Young-diagram inequalities for an SU(3) strip with four sites, two squares and three pentagons per cell

For each n ∈ ℤ, the sites aₙ, bₙ, cₙ and dₙ have three states (colours), P swaps two sites, and

H = Σₙ [2 [P(aₙ, cₙ) + P(cₙ, aₙ₊₁) + P(aₙ, dₙ) + P(bₙ, aₙ₊₁) + P(cₙ, bₙ₊₁) + P(dₙ, cₙ₊₁)] + P(bₙ, dₙ)].

Bound the ground-state energy per cell, e, in exact rationals.

Bounds are rounded outwards (lower ones down, upper ones up), but values after ≈ are rounded to the nearest. The gap and percentages come from the printed bounds.

Averaged over n, let x = ⟨P(aₙ, cₙ) + P(cₙ, aₙ₊₁)⟩/2, y = ⟨P(aₙ, dₙ) + P(bₙ, aₙ₊₁)⟩/2, z = ⟨P(bₙ, dₙ)⟩ and u = ⟨P(cₙ, bₙ₊₁) + P(dₙ, cₙ₊₁)⟩/2, so that e = 4x + 4y + z + 4u. A block here is two groups of sites, with one coupling inside each and one between them. The sum P(A) of all swaps in a group equals Σ(column − row) over the boxes of its Young diagram, which has at most three rows and is written by row lengths. The swaps across are P(A; B) = P(A ∪ B) − P(A) − P(B), and α⊗β → γ gives the diagrams of A, B and A ∪ B. A block's lowest level, averaged over its images under the lattice's symmetries, is a linear inequality on the means, and a linear program combines these.

Single bonds give x ≥ −1, y ≥ −1, z ≥ −1 and u ≥ −1, so e ≥ −4 − 4 − 1 − 4 = −13. Such blocks of three gain nothing in x, y, z and u alone.

Blocks of four sites:
- P(b₁, c₁, d₂; a₂) is least for [21]⊗[1] → [211], at −2 − 0 = −2, so x + 2y ≥ −2 (the last optimum had −3).
- P(b₁, c₂; d₁, a₂) is least for [11]⊗[2] → [211], at −2 + 1 − 1 = −2, tied with [2]⊗[11] → [211] and [2]⊗[2] → [22], so x + y + z + u ≥ −2 (was −4).
- P(d₁, a₂, b₃; c₂) is least for [21]⊗[1] → [211], at −2 − 0 = −2, so x + 2u ≥ −2 (was −3).
Then e = (3/2)(x + 2y) + (x + y + z + u) + (3/2)(x + 2u) ≥ −3 − 2 − 3 = −8. An optimal point is x = 0, y = −1, z = 0, u = −1. Such blocks of five or six gain nothing in x, y, z and u alone.

All two-group blocks of up to six among seven consecutive sites (ordered a₁, b₁, c₁, d₁, a₂, …), with 15 unknowns, stay at −8.

From above, take products of antisymmetrized blocks. A swap is −1 inside one, and between blocks its mean is the chance of equal colours. Periods of 1, 2 and 3 cells were searched.
- Single sites, repeated every two cells: give colour 1 to a₁, b₁, d₂, colour 2 to c₁, c₂ and colour 3 to d₁, a₂, b₂. Then x = 0, y = 0, z = 0 and u = 0, so e ≤ 0.
- Pairs, repeated every cell: antisymmetrize b₁a₂ in colours {1, 2} and d₁c₂ in colours {1, 3}. Then x = 1/4, y = (1/4 − 1)/2 = −3/8, z = 1/4 and u = (1/4 − 1)/2 = −3/8, so e ≤ −7/4 = −1.75.
- Up to three sites, repeated every three cells: antisymmetrize a₁c₁b₂ in a singlet, b₁a₂d₂ in a singlet, d₁c₂b₃ in a singlet and a₃c₃d₃ in a singlet. Then x = (−2×1 + 4×1/3)/6 = −1/9, y = (3×1/3 − 3×1)/6 = −1/3, z = 1/3 and u = (−3×1 + 3×1/3)/6 = −1/3, so e ≤ −25/9 ≈ −2.7778.

Numerically, weighted clusters of 9 sites certify e ≥ −7.201 (0.3 s for the best cluster tried), and a matrix-product state of bond dimension 32 certifies e ≤ −4.850 (4 s). The gap between the rational bounds −8 and −25/9 is 5.22, about 57% of the best upper bound's depth below the infinite-temperature energy of 13/3.

The matrix-product state has x = −0.271, y = −0.388, z = −0.109 and u = −0.526 (uncertified).

With coupling J on the x, y and u bonds, e = 2Jx + 2Jy + z + 2Ju. The inequalities above give:

J | optimal x, y, z, u | e ≥
0 to 1/2 | 0, 0, −1, −1 | −1 − 2J
1/2 to 4 | 0, −1, 0, −1 | −4J